Orientation of HCCNC in 80 kV/cm

Treat HCCNC as a rigid linear rotor with B = 4.937 GHz. A static field of 80 kV/cm acts on its dipole of 2.99 D (B3LYP/def2-SVPD). The coupling is 0.5034 GHz per D·kV/cm. In units of B, rounded, with constants dropped and nuclear spin ignored,

H = J² − 24.4 cos θ,

where θ is the angle between axis and field. The angular momentum J has projection M = 1 on the field. Bound the lowest energy E in this sector, and its ⟨cos θ⟩. All claims are about this model, not about experiment.

Bounds, including derived ones and the tabulated min U and max U, are rounded outwards (lower ones down, upper ones up). Slacks come from the printed numbers.

Put c = cos θ and write the state's θ dependence as (1 − c²)^(1/2)f(c). Then H takes f to −(1 − c²)f″ + 4cf′ + (2 − 24.4c)f. Dropping the derivatives gives E ≥ −22.40, from c = 1. The field-free state f = 1 has ⟨c⟩ = 0 and ⟨c²⟩ = 0.2, so E ≤ 2.00.

For f = exp(∫W dc) the local energy is

U = 2 − 24.4c + 4cW − (1 − c²)(W′ + W²),

and Barta's inequalities put E between its least and greatest values on [−1, 1]. The least is concave in W, so finding a good polynomial W is a convex problem.

W = 3 gives U = −7 − 12.4c + 9c², with minimum −11.271 at c = 0.69.

W = 3.508 − 0.649c gives U ≈ −9.65706 − 5.81462c + 8.63986c² − 4.55338c³ + 0.4212c⁴, with minima −10.9644 at c = 0.6 and −10.9640 at c = 1.

W = 3.7173 − 1.1258c + 0.2827c² gives U ≈ −10.692519 − 1.726327c + 4.820132c² − 6.037145c³ + 3.289268c⁴ − 0.636527c⁵ + 0.079919c⁶, with minima −10.92020 at c = 0.4 and −10.92031 at c = 0.83.

In the table, Ritz's upper bound uses a polynomial f of one degree more than W. Degree 25 gives E ≤ −10.91411876, which is 12.9 below the field-free state's energy. Slack is the distance from min U up to that bound, relative to 12.9. The moments are those of the dual optimum, an uncertified distribution on the lowest points of U.

degree of W | min U | slack | max U | Ritz | ⟨c⟩ | ⟨c²⟩ | time
0 | −11.28 | 2.8% | 15 | −7.0 | 0.717 | 0.515 | 30 ms
1 | −10.965 | 0.39% | 10 | −10.05 | 0.714 | 0.542 | 50 ms
2 | −10.9204 | 0.049% | 6 | −10.79 | 0.714 | 0.546 | 80 ms
3 | −10.9156 | 0.011% | 4 | −10.9042 | 0.714 | 0.546 | 100 ms
5 | −10.914212 | 0.00072% | 0 | −10.914105 | 0.714 | 0.546 | 200 ms
7 | −10.9141287 | 7.7×10⁻⁵% | −3.9 | −10.91411876 | 0.714 | 0.546 | 300 ms

The state of degree 25 has ⟨c⟩ = 0.714 and ⟨c²⟩ = 0.546. Altogether −10.9141287 ≤ E ≤ −10.91411876, or about −53.88 GHz for HCCNC. Barta's lower bound is closer than Ritz's upper one at degree 0, 1, 2 and 3. The constant W = 24.4/4 would make U flat, and the bound exact, if the cos²θ coupling were W² ≈ 37.2 in place of 0.

E is concave in the coupling x = 24.4 of cos θ, with slope −⟨cos θ⟩. Lower bounds on either side (each from its own W), with the Ritz bound at x (rounded up), therefore enclose the slope. W of degree 0 gives E ≥ −4.5 at x = 14.4 and E ≥ −18.7 at 34.4, so (−4.5 + 10.9)/10 ≤ ⟨cos θ⟩ ≤ (−10.9 + 18.7)/10, or 0.64 ≤ ⟨cos θ⟩ ≤ 0.78. W of degree 1 gives E ≥ −8.86 at x = 21.4 and E ≥ −13.14 at 27.4, so (−8.86 + 10.91)/3 ≤ ⟨cos θ⟩ ≤ (−10.91 + 13.14)/3, or 0.683 ≤ ⟨cos θ⟩ ≤ 0.744. W of degree 7 gives E ≥ −10.842743 at x = 24.3 and E ≥ −10.985574 at 24.5, so (−10.842743 + 10.914118)/0.1 ≤ ⟨cos θ⟩ ≤ (−10.914118 + 10.985574)/0.1, or 0.71375 ≤ ⟨cos θ⟩ ≤ 0.71456. The mean dipole of HCCNC along the field is between 2.1341 and 2.1366 D.

Gaps and ratios use the printed bounds unless stated. Intermediate decimals and uncertified values are each rounded from full precision. The final lower bound is the table's at degree 7.